Gap at charge neutrality of a Dirac cone in an oblique superlattice with plane group p2

In the infinite plane, H = σ·p + U + mσz with p = −i∇ and

U = 0.2 C₂
m = 0.2 − 0.3 C₁
C₁ = cos x
C₂ = cos(x − y)

The coordinates are the phases of the reciprocal basis vectors b₁ and b₂, the second anticlockwise of the first, and energies are in units of ħ|b₁| times the cone's velocity. Reciprocal vectors G = (h, j) have integer entries, and |G|² = h² + 0.5hj + 1.25j². Number the bands in order as …, −1, 1, …, continuing from the bare cones. Bound Δ = min E₁(k) − max E₋₁(k). Γ is the point k = 0.

Bounds, including those on ‖W‖ and |k| below, are rounded outwards (lower ones down, upper ones up). Percentages and bounds on Δ come from the printed numbers.

Term-by-term estimates bound the two entries of W = U + mσz: −0.3 ≤ 0.2 − 0.3 C₁ + 0.2 C₂ ≤ 0.7 and −0.7 ≤ −0.2 + 0.3 C₁ + 0.2 C₂ ≤ 0.3. So ‖W‖ ≤ 0.7.

H has no lowest level, so a truncated matrix A gives no bound by itself. In the window |E| < 0.73, and for |k| ≤ 0.679, an omitted wave keeps a margin d = |G| − 0.679 − 0.7 − 0.73. If every d is positive, the omitted block of H − E has an inverse between ±1/d, even while W is being switched on. So by the Schur complement, with N states kept, bands −1 and 1 lie between levels N/2 and N/2 + 1 of A − R and the same levels of A + R, where R = Σ W|p⟩⟨p|W/d over the omitted states. A bound counts only if it falls inside the window. Where a coarse search puts the edges:

states | least d | E₋₁ at (0, 0), in A | certified | E₁ at (0, 0), in A | certified
18 | (√4 − 0.679) − 1.43 ≈ −0.11 | −0.1789 | no bound | 0.1789 | no bound
46 | (√8.75 − 0.679) − 1.43 ≈ 0.85 | −0.17915 | [−0.17916, −0.17913] | 0.17915 | [0.17913, 0.17916]

In A, E₋₁ is too high with 18 states, and E₁ is too low with 18 states. The lattice's symmetries, with the spin turned to match, leave 1/2 of the zone, a polygon with corners (5/38, −10/19), (−5/38, 10/19), (23/38, −8/19), (15/38, 8/19) and (15/38, −11/19).

k | bare cones | E₋₁ | E₁
(0, 0) | 0, 0 | [−0.180, −0.179] | [0.179, 0.180]
(1/2, 0) | −0.50, 0.50 | [−0.392, −0.390] | [0.390, 0.392]
(0, 1/2) | −0.56, 0.56 | [−0.566, −0.565] | [0.565, 0.566]
(1/2, −1/2) | −0.66, 0.66 | [−0.630, −0.629] | [0.629, 0.630]
(5/38, −10/19) | −0.57, 0.57 | [−0.574, −0.573] | [0.573, 0.574]
(23/38, −8/19) | −0.68, 0.68 | [−0.598, −0.596] | [0.596, 0.598]

A is affine in k. On a triangle, the top Ritz value of A + R in the centre's states up to band −1 is convex, and so greatest at a corner. Six triangles give E₋₁ ≤ −0.118:

corners | top Ritz value there
(−5/76, 5/19), (−5/38, 10/19), (15/76, 4/19) | −0.328, −0.559, −0.312
(0, 0), (−5/76, 5/19), (15/76, 4/19) | −0.123, −0.310, −0.330
(5/38, −10/19), (0, 0), (15/38, 8/19) | −0.228, −0.133, −0.275
(5/38, −10/19), (23/38, −8/19), (15/38, −11/19) | −0.539, −0.566, −0.594
(5/38, −10/19), (23/38, −8/19), (15/38, 8/19) | −0.350, −0.544, −0.118
(15/76, 4/19), (−5/38, 10/19), (15/38, 8/19) | −0.343, −0.517, −0.568

For E₁, add to A − R a large multiple of the projector on the centre's states up to band −1. By its rank, the least eigenvalue is still at most the level that bounds E₁. That is concave, and so least at a corner. Six triangles give E₁ ≥ 0.112:

corners | least eigenvalue there
(−5/76, 5/19), (−5/38, 10/19), (15/76, 4/19) | 0.327, 0.559, 0.311
(0, 0), (−5/76, 5/19), (15/76, 4/19) | 0.123, 0.310, 0.330
(5/38, −10/19), (0, 0), (15/38, 8/19) | 0.223, 0.133, 0.270
(5/38, −10/19), (23/38, −8/19), (15/38, −11/19) | 0.538, 0.565, 0.594
(5/38, −10/19), (23/38, −8/19), (15/38, 8/19) | 0.346, 0.543, 0.112
(15/76, 4/19), (−5/38, 10/19), (15/38, 8/19) | 0.343, 0.516, 0.568

Conversely, E₋₁ ≥ −0.179157 at Γ and E₁ ≤ 0.179157 there too, so Δ ≤ 0.358314. The slack is the distance to that, as a share of its size. Now bisect the worst cell repeatedly, each half keeping its parent's bound if that is better.

triangles | max E₋₁ ≤ | min E₁ ≥ | Δ ≥ | slack | time
6 + 6 | −0.118 | 0.112 | 0.230 | 36% | 55 ms
24 + 24 | −0.170 | 0.170 | 0.340 | 5.1% | 0.3 s
100 + 100 | −0.179134 | 0.179134 | 0.358268 | 0.013% | 1.2 s

So 0.358268 ≤ Δ ≤ 0.358314. Discarding the cells whose bounds rule them out puts the maximum within 0.0054 of Γ and the minimum within 0.0054 of Γ, up to symmetry.